Partition function of an Ising antiferromagnet on a 2×4 patch of the triangular lattice

Spins σ = ±1 on sites a to h have H = −ΣJσσ′ over 13 bonds.
J = −1: ab, ae, af, bc, bf, bg, cd, cg, ch, dh, ef, fg, gh
Bound ln Z at kT = 2.

Bounds are rounded outwards (lower ones down, upper ones up), and the gaps between them come from the printed numbers.

As a trial state, keep only the tree ab, ae, bc, dh, ef, fg, gh. Correlations multiply along it, with t = tanh(1/2) = 0.4621, so the other bonds' J⟨σσ⟩ are: af via e, −t²; bf via ae, t³; bg via aef, −t⁴; cd via baefgh, t⁷; cg via baef, t⁵; ch via baefg, −t⁶. Gibbs–Bogoliubov adds (−t² + t³ − t⁴ + t⁵ − t⁶ + t⁷)/T to 8 ln 2 + 7 ln cosh(1/2), so ln Z ≥ 6.313. Retuning the tree's correlations gives 6.330, with ae moving most, to −0.36.

If a random tree contains each bond with probability ρ, then H is the mean of tree models with couplings J/ρ, and convexity bounds ln Z from above. With the two trees
ab, af, bg, cd, cg, ef, gh
ae, bc, bf, ch, dh, ef, fg
equally likely, ln Z ≤ 8 ln 2 + 6 ln cosh(1) + ln cosh(1/2) ≤ 8.268. Over all 377 spanning trees, ρ is the effective resistance: 13/29 on bg; 170/377 on bf, cg; 178/377 on af, ch; 209/377 on bc, fg; 212/377 on ab, gh; 233/377 on ae, cd, dh, ef. That gives 8.232.

Any n sites can hold Σρ ≤ n − 1, and within that limit the best ρ evens out |J|/ρ. The densest part is the whole graph, with Σ|J| = 13 for seven tree bonds. So ln Z ≤ 8 ln 2 + 7 ln cosh(13/14) ≤ 8.209, whatever the signs.

Splitting Z by the relative signs of some spins merges them into one, which feels the sum of their fields. Each line bounds one branch's ln Z with its own best ρ, after any constant ΣJσσ′/T among the merged spins.
b = g: field −a − 2c − 2f − h; −1/2 + 7 ln 2 + 6 ln cosh(1) ≤ 6.9548
b = −g: field −a + h; 1/2 + 7 ln 2 + 4 ln cosh(3/4) + 2 ln cosh(1/2) ≤ 6.6254
b = g = c: field −a − d − 2f − 2h; −3/2 + 6 ln 2 + 5 ln cosh(1) ≤ 4.828
b = g = −c: field −a + d − 2f; 1/2 + 6 ln 2 + 3 ln cosh(1) + 2 ln cosh(1/2) ≤ 6.201
b = −g = c: field −a − d; 1/2 + 6 ln 2 + 2 ln cosh(3/4) + 3 ln cosh(1/2) ≤ 5.536
b = −g = −c: field −a + d + 2h; 1/2 + 6 ln 2 + 2 ln cosh(1) + 2 ln cosh(3/4) + ln cosh(1/2) ≤ 6.164
b = g = c = f: field −2a − d − e − 2h; −5/2 + 5 ln 2 + 4 ln cosh(1) ≤ 2.7009
b = g = c = −f: field −d + e − 2h; −1/2 + 5 ln 2 + 2 ln cosh(1) + 2 ln cosh(1/2) ≤ 4.0736
b = g = −c = f: field −2a + d − e; −1/2 + 5 ln 2 + 2 ln cosh(1) + 2 ln cosh(1/2) ≤ 4.0736
b = g = −c = −f: field d + e; 3/2 + 5 ln 2 + 4 ln cosh(1/2) ≤ 5.4462
b = −g = c = f: field −2a − d − e; 1/2 + 5 ln 2 + 2 ln cosh(1) + 2 ln cosh(1/2) ≤ 5.0736
b = −g = c = −f: field −d + e; 1/2 + 5 ln 2 + 4 ln cosh(1/2) ≤ 4.4462
b = −g = −c = f: field −2a + d − e + 2h; 1/2 + 5 ln 2 + 4 ln cosh(1) ≤ 5.7009
b = −g = −c = −f: field d + e + 2h; 1/2 + 5 ln 2 + 2 ln cosh(1) + 2 ln cosh(1/2) ≤ 5.0736
The table sums Z over these branches and those of further splits, giving each its own retuned tree for the lower bound. The spins are picked greedily for the upper bound, in an untimed search. Gaps are relative to ln Z − 8 ln 2, which by enumeration is 1.099.
spins merged | ln Z ≥ | ln Z ≤ | gap | time
bg | 6.491 | 7.497 | 92% | 0.05 s
bgc | 6.546 | 7.206 | 60% | 0.1 s
bgcf | 6.602 | 6.974 | 34% | 0.1 s
bgcfa | 6.623 | 6.806 | 17% | 0.1 s

Of six rings of 3 bonds, all are frustrated; of five rings of 4 bonds, none is frustrated. Enumeration gives the levels −7 (×2), −5 (×26), −3 (×56), −1 (×58), … and ln Z = 6.644. Bethe's choice ρ = 1 gives 7.107, which the bounds already show to be too high. At other temperatures, without branching, ln Z is bounded as follows.
T | tree ≥ | exact | reweighted ≤
8 | 5.59 | 5.64 | 5.74
4 | 5.75 | 5.87 | 6.28
1 | 8.39 | 8.90 | 13.87
1/2 | 14.78 | 14.91 | 26.70